Casimir bounds for Ni₆Cu₄ as a supertetrahedron

Sites 1, 2, 3, 4 are Cu²⁺ (s = 1/2); sites 5…10 are Ni²⁺ (s = 1). H = Σ J Sᵢ·Sⱼ over 24 bonds (model values, cm⁻¹):
J = 20 on 1–5, 1–6, 1–7, 2–5, 2–8, 2–9, 3–6, 3–8, 3–10, 4–7, 4–9, 4–10
J = −4 on 5–6, 5–7, 5–8, 5–9, 6–7, 6–8, 6–10, 7–9, 7–10, 8–9, 8–10, 9–10
Bound E₀, the lowest of its 11,664 energies, by splitting H into solvable pieces.

Bounds, including those in the coupled state's steps, are rounded outwards (lower ones down, upper ones up). Gaps, the slack and its shares come from the printed numbers.

If H is a sum of pieces, E₀ is at least the sum of their lowest eigenvalues. S(A) sums the spins on the sites A, so S(A)² = Σ s(s+1) + 2Σ Sᵢ·Sⱼ. Two such spins of sizes a and b, coupled to c (written a ⊗ b → c), have S(A)·S(B) = [c(c+1) − a(a+1) − b(b+1)]/2. Images are under the 24 symmetries generated by (2 3)(5 6)(9 10), (3 4)(6 7)(8 9) and (1 2)(6 8)(7 9).

Minimizing each bond, E₀ ≥ −12×20×(1/2)×(1 + 1) − 12×4×1×1 = −288. That would need S₁·S(5,6,7) = −3×1 = −3, below its minimum −2.

A star is a site with some of its neighbours. A linear program shares the couplings among stars:
  20 S₁·S(5,6,7) ≥ −20×(1/2)×(3 + 1) = −40; likewise S₂·S(5,8,9), S₃·S(6,8,10) and S₄·S(7,9,10)
  −4 S₅·S₆ ≥ −4×1×1 = −4; likewise S₅·S₇, S₅·S₈, S₅·S₉, S₆·S₇, S₆·S₈, S₆·S₁₀, S₇·S₉, S₇·S₁₀, S₈·S₉, S₈·S₁₀ and S₉·S₁₀
So E₀ ≥ −4×40 − 12×4 = −208. Triangles and tetrahedra such as S(1,5,6,7)² gain nothing. Bicliques such as S(5,10)·S(6,7,8,9) gain nothing.

Any state's mean energy bounds E₀ from above. A collinear state with 5…10 down satisfies every bond and gives −12×10 − 12×4 = −168. In a coupled state Sᵢ acts as gᵢS(A) (projection theorem), with g = 1 at first. Joining A to B adds the energy K times the product S(A)·S(B), where K = Σ J gᵢgⱼ over the bonds between them:
  Align S(1,4) to 1: g = 1/2.
  Align S(5,8,9) to 3: g = 1/3, inner bonds −3×4×1 = −12.
  Align S(6,10) to 2: g = 1/2, inner bonds −4×1 = −4.
  S₂ with S(5,8,9), 1/2 ⊗ 3 → 5/2: product (8.75 − 0.75 − 12)/2 = −2, K = 3×20×(1/3) = 20, energy −40; g scales by (0.75 − 2)/8.75 = −1/7 and 8/7.
  S(2,5,8,9) with S(6,10), 5/2 ⊗ 2 → 9/2: product (24.75 − 8.75 − 6)/2 = 5, K = −4×4×(8/21)×(1/2) = −64/21, energy −320/21; g scales by (8.75 + 5)/24.75 = 5/9 and 4/9.
  S(2,5,6,8,9,10) with S₃, 9/2 ⊗ 1/2 → 4: product (20 − 24.75 − 0.75)/2 = −2.75, K = 2×20×(2/9) + 20×(40/189) = 2480/189, energy −6820/189; g scales by (24.75 − 2.75)/20 = 11/10 and −1/10.
  S(2,3,5,6,8,9,10) with S₇, 4 ⊗ 1 → 5: product (30 − 20 − 2)/2 = 4, K = −2×4×(44/189) − 2×4×(11/45) = −3608/945, energy < −15.2719; g scales by (20 + 4)/30 = 4/5 and 1/5.
  S(1,4) with S(2,3,5…10), 1 ⊗ 5 → 4: product (20 − 2 − 30)/2 = −6, K = 2×20×(176/945)×(1/2) + 2×20×(44/225)×(1/2) + 2×20×(1/5)×(1/2) = 10996/945, energy < −69.8158.
So E₀ ≤ −12 − 4 − 40 − 320/21 − 6820/189 − 15.2719 − 69.8158 < −192.41, with S = 4.

method | certified E₀ | relative gap to −202.18
24 bonds | ≥ −288.00 | 42%
+ 358 stars | ≥ −208.00 | 2.9%
+ 24 triangles and tetrahedra | ≥ −208.00 | 2.9%
+ 66 bicliques | ≥ −208.00 | 2.9%
+ mixtures of S(A)², S(B)², S(A)·S(B) (<0.1 s) | ≥ −208.00 | 2.9%
SDP, ⟨O†O⟩ ≥ 0 for O linear in the spins (5 moments, <0.1 s) | ≥ −389.94 | 93%
SDP, O quadratic (57 moments, <0.1 s) | ≥ −202.83 | 0.32%
collinear | ≤ −168.00 | 17%
coupled | ≤ −192.41 | 4.8%
diagonalization (blocks ≤ 530, 0.1 s) | −202.19 to −202.18 | 0

Uncertified ⟨Sᵢ·Sⱼ⟩, averaged over images, in the ground state (coupled state in brackets): −0.652 (−0.608) on 1–5, 0.954 (0.969) on 5–6. The last split's slack, −202.18 + 208 = 5.82, divides among its pieces by how far their means in that state (from unrounded correlations) exceed their minima:
piece | mean | minimum | share with images
20 S₁·S(5,6,7) | −39.10 | −40 | 62%
−4 S₅·S₆ | −3.816 | −4 | 38%

Diagonalization finds S = 4 for the ground state. It puts other total spins, led by 3, above −170.71, so at least 31.47 cm⁻¹ higher.